How densely can fermions fill a Landau level with some angular momenta forbidden?

Fermions with four flavours occupy one Landau level of the infinite plane, with magnetic length 1, and m is a pair's relative angular momentum. We bound the greatest filling ν, in particles per flux quantum, at which (a) no pair has m = 0 or 1; (b) no pair has m = 0, 1 or 4; (c) no pair has m = 0, 1, 3 or 4.

Ceilings on ν are rounded up, and ratios come from the printed numbers.

The guiding centres Rⱼ have a structure factor s = ⟨|Σⱼ exp(ik·Rⱼ)|²⟩/N ≥ 0, averaged over angles and without the mean density's peak. Write x = k² and [f] = ∫s f exp(−x/2) dx. A particle has on average aₘ = 2ν − 2(−1)ᵐ + [Lₘ] ≥ 0 partners of relative angular momentum m, with Laguerre's Lₘ(x). Swapping a pair's flavours gives −(−1)ᵐ, so the SU(4) generators' structure factor, also nonnegative, has moments [Lₘ]′ = 15/2 − (5/4)aₘ for even m and −15/2 + (3/4)aₘ for odd m. A nonnegative function has a nonnegative moment, and adding amplitudes until only ν is left caps ν. Interval arithmetic proves each inequality for all x ≥ 0.

(a) a₀ = a₁ = 0. Halperin's state, with powers 3 (like) and 2 (unlike), reaches ν = 4/9.
W = 0.86L₀ + 0.15L₁ − 0.02L₃ = 0.99 − 0.09x − 0.06x²/2 + 0.02x³/6 ≥ 0

x | 0.5 | 1 | 2 | 2.9 | 4 | 7.4 | 10 | 15
W | 0.938 | 0.873 | 0.717 | 0.558 | 0.363 | 0.032 | 0.423 | 4.140

So 0 ≤ [W] + 0.02a₃ = 1.46 − 1.98ν, and ν ≤ 0.7374.

(b) a₀ = a₁ = a₄ = 0. Laughlin's Π(zᵢ − zⱼ)³, in one flavour, reaches ν = 1/3.
W = 0.86L₀ + 0.15L₁ − 0.02L₃ = 0.99 − 0.09x − 0.06x²/2 + 0.02x³/6 ≥ 0

x | 0.5 | 1 | 1.7 | 4 | 7.3 | 7.4 | 10 | 15
W | 0.938 | 0.873 | 0.767 | 0.363 | 0.031 | 0.032 | 0.423 | 4.140

So 0 ≤ [W] + 0.02a₃ = 1.46 − 1.98ν, and ν ≤ 0.7374.

(c) a₀ = a₁ = a₃ = a₄ = 0. Laughlin's Π(zᵢ − zⱼ)⁵, in one flavour, reaches ν = 1/5.
W = 0.86L₀ + 0.15L₁ − 0.02L₃ = 0.99 − 0.09x − 0.06x²/2 + 0.02x³/6 ≥ 0

x | 0.5 | 1 | 1.7 | 4 | 7.3 | 7.4 | 10 | 15
W | 0.938 | 0.873 | 0.767 | 0.363 | 0.031 | 0.032 | 0.423 | 4.140

So 0 ≤ [W] = 1.46 − 1.98ν, and ν ≤ 0.7374.

Optimized ceilings on ν follow, first from the pair constraints up to a given m, and last with one group of them left out.

Constraints | (a) | (b) | (c) | Time
m ≤ 1 | 1.0001 | – | – | <0.01 s
m ≤ 3 | 0.7288 | – | – | 0.03 s
m ≤ 4 | – | 0.7288 | 0.7288 | 0.03 s
m ≤ 5 | 0.6961 | 0.6961 | 0.6961 | 0.04 s
m ≤ 7 | 0.6948 | 0.6948 | 0.6948 | 0.05 s
m ≤ 11 | 0.6935 | 0.6935 | 0.6935 | 0.06 s
m ≤ 15 | 0.6922 | 0.6922 | 0.6922 | 0.1 s
m ≤ 19 | 0.6919 | 0.6919 | 0.6919 | 0.1 s
m ≤ 18 without aₘ ≥ 0 | 0.7468 | 0.7213 | 0.7053 | –
m ≤ 19 without the flavour channel | 0.6922 | 0.6922 | 0.6922 | –

So the greatest filling lies (a) between 4/9 and 0.6919, a ratio of 1.56; (b) between 1/3 and 0.6919, a ratio of 2.08; (c) between 1/5 and 0.6919, a ratio of 3.46. With pair constraints alone, the relaxations' optima begin with these uncertified amplitudes, where 0 means under 0.0005:

m | 0 | 1 | 2 | 3 | 4 | 5 | 6 | 7 | 8 | 9
(a) aₘ | 0 | 0 | 5.51 | 0 | 0 | 0 | 0 | 5.60 | 3.26 | 0.96
(b) aₘ | 0 | 0 | 5.51 | 0 | 0 | 0 | 0 | 5.60 | 3.26 | 0.96
(c) aₘ | 0 | 0 | 5.51 | 0 | 0 | 0 | 0 | 5.60 | 3.26 | 0.96